Ising model on the simple cubic lattice: how to share the energy among clusters

The infinite simple cubic lattice consists of the integer points (x, y, z), with metric R² = x² + y² + z². Each site has a spin σ = ±1, and H = Σ J σᵢσⱼ, counting each pair once, with couplings labelled by symmetry class.

class | R² | example | pairs per site
1 | 1 | (0,0,0) to (1,0,0) | 3
2 | 2 | (0,0,0) to (1,1,0) | 6
4 | 4 | (0,0,0) to (2,0,0) | 3

Bound the ground-state energy per site, E₀, for (J₁, J₂, J₄) = (4, 2, 1), (−4, 1, 1) and (10, 3, 2).

With spatial averages C = ⟨σᵢσⱼ⟩, the energy per site is E = 3J₁C₁ + 6J₂C₂ + 3J₄C₄. If a cluster's energy ε averages to E over its symmetry images, then E₀ ≥ min ε. Equal shares divide each coefficient by the number of such terms in the cluster. Optimized shares, from a linear program, move weight between terms that are congruent under the lattice's symmetries. Consistent marginals also allow differences of congruent products that are not in H, which average to zero too. Every bound is checked exactly on all states. The clusters need not be nested, and a site's letter also stands for its value.

sites | cluster | terms in C₁, C₂, C₄ | states up to symmetry
7 | a (0,0,−1), b (0,−1,0), c (−1,0,0), d (0,0,0), e (1,0,0), f (0,1,0), g (0,0,1) | 6, 12, 3 | 20
10 | a (0,0,−1), b (1,0,−1), c (0,−1,0), d (1,−1,0), e (0,0,0), f (1,0,0), g (0,1,0), k (1,1,0), l (0,0,1), m (1,0,1) | 13, 16, 4 | 123
12 | a (0,0,−1), b (1,0,−1), c (0,−1,0), d (1,−1,0), e (−1,0,0), f (0,0,0), g (1,0,0), k (2,0,0), l (0,1,0), m (1,1,0), o (0,0,1), p (1,0,1) | 15, 24, 6 | 466
13 | a (0,0,0), b (1,0,0), c (2,0,0), d (0,1,0), e (1,1,0), f (2,1,0), g (0,2,0), k (1,2,0), l (2,2,0), m (1,0,1), o (0,1,1), p (2,1,1), r (1,2,1) | 16, 24, 8 | 1236

The 7-site cluster can be checked by hand. The table below lists its states up to symmetry and a flip of all spins, with their sums of the terms in C₁, C₂, C₄, and their energies.
For (4, 2, 1), equal shares for (C₁, C₂, C₄) are (2, 1, 1), which gives ε₁ ≥ −5.
For (−4, 1, 1), equal shares are (−2, 1/2, 1), which gives ε₂ ≥ −5.
For (10, 3, 2), equal shares are (5, 3/2, 2), which gives ε₃ ≥ −12.

abcdefg | sums of its terms | ε₁ | 2ε₂ | 2ε₃
+++++++ | 6, 12, 3 | 27 | −6 | 108
++++++− | 4, 4, 1 | 13 | −10 | 56
+++++−− | 2, 0, −1 | 3 | −10 | 16
++++−−− | 0, 0, −3 | −3 | −6 | −12
+++−+++ | −6, 12, 3 | 3 | 42 | −12
+++−++− | −4, 4, 1 | −3 | 22 | −24
+++−+−− | −2, 0, −1 | −5 | 6 | −24
++−+−++ | 2, −4, 3 | 3 | −6 | 20
++−+−+− | 0, −4, 1 | −3 | −2 | −8
++−−−++ | −2, −4, 3 | −5 | 10 | −20

For (4, 2, 1), take σ = −1 only where y + z ≡ 0 mod 2 (2-site cell). Its moments (C₁, C₂, C₄) are (−1/3, −1/3, 1), so E₀ ≤ −5. The table gives a lowest state of each cluster under equal shares, and its lower bounds. Gaps, in brackets, are relative to the ordering energy (a uniformly random configuration’s energy minus this one’s), 5. An entry “same” repeats the bound to its left.

sites | lowest state | equal | optimized | marginals
7 | +++−+−− | −5 | same | same
10 | +−+−+−−+−+ | −99/13 (52%) | −27/5 (8.0%) | same
12 | +−+−+−−+−+−+ | −7 (40%) | −5 | same
13 | ++−−−+++−−++− | −29/4 (45%) | −75/13 (15%) | −27/5 (8.0%)

So E₀ = −5. On 10 sites equal shares pick +−+−+−−+−+, which, averaged over the cluster's symmetries, gives ⟨ae⟩ = 0 but ⟨ab⟩ = −1, although these are congruent. On 13 sites optimized shares still allow +++−−−+++−++− (1/13), ++−+−+−−+−−−+ (2/13), ++−−+−+−+−−+− (2/13), ++−−−+++−+++− (4/13), ++−−−+++−−−+− (2/13) and ++−−−++−+−+−+ (2/13), which give ⟨acem⟩ = −7/13 but ⟨emop⟩ = 1/13.

For (−4, 1, 1), take σ = −1 only where y − z ≡ 0, 1 mod 4 (4-site cell). Its moments are (1/3, 0, −1/3), so E₀ ≤ −5. Gaps, in brackets, are relative to the ordering energy, 5.

sites | lowest state | equal | optimized | marginals
7 | ++++++− | −5 | same | same
10 | ++++++−−−− | −99/13 (52%) | −27/5 (8.0%) | same
12 | ++++++−−−−−− | −7 (40%) | −5 | same
13 | ++++−−+−−++−− | −7 (40%) | −39/7 (11%) | −27/5 (8.0%)

So E₀ = −5. On 13 sites optimized shares still allow +++++++−−−−+− (1/7), ++++++−−−+++− (1/7), ++++++−−−−+++ (1/7), ++++++−−−−+−− (2/7), ++++−−+−−++−− (1/7) and ++−+++−−++++− (1/7), which give ⟨bdep⟩ = −1/14 but ⟨abfm⟩ = −3/7.

For (10, 3, 2), take σ = −1 only where 2x + 2y + z ≡ 0, 1 mod 4 (4-site cell). Its moments are (−2/3, 1/3, 1/3), so E₀ ≤ −12. Gaps, in brackets, are relative to the ordering energy, 12.

sites | lowest state | equal | optimized | marginals
7 | +++−++− | −12 | same | same
10 | +−+−+−−+−+ | −228/13 (46%) | −66/5 (10%) | same
12 | +−+−+−+−−+−+ | −16 (33%) | −12 | same
13 | ++−−−+++−−++− | −33/2 (38%) | −96/7 (14%) | −66/5 (10%)

So E₀ = −12. On 13 sites optimized shares still allow ++−+−+−−+−−−+ (1/7), ++−−+−+−+−−+− (1/7), ++−−−+++−+++− (2/7), ++−−−+++−−+−− (1/7), ++−−−+++−−−+− (1/7) and ++−−−++−+−+−+ (1/7), which give ⟨abeg⟩ = −3/14 but ⟨bemr⟩ = 0.

The linear programs for the two largest clusters took 0.2 s on 12 sites and 0.7 s on 13 sites.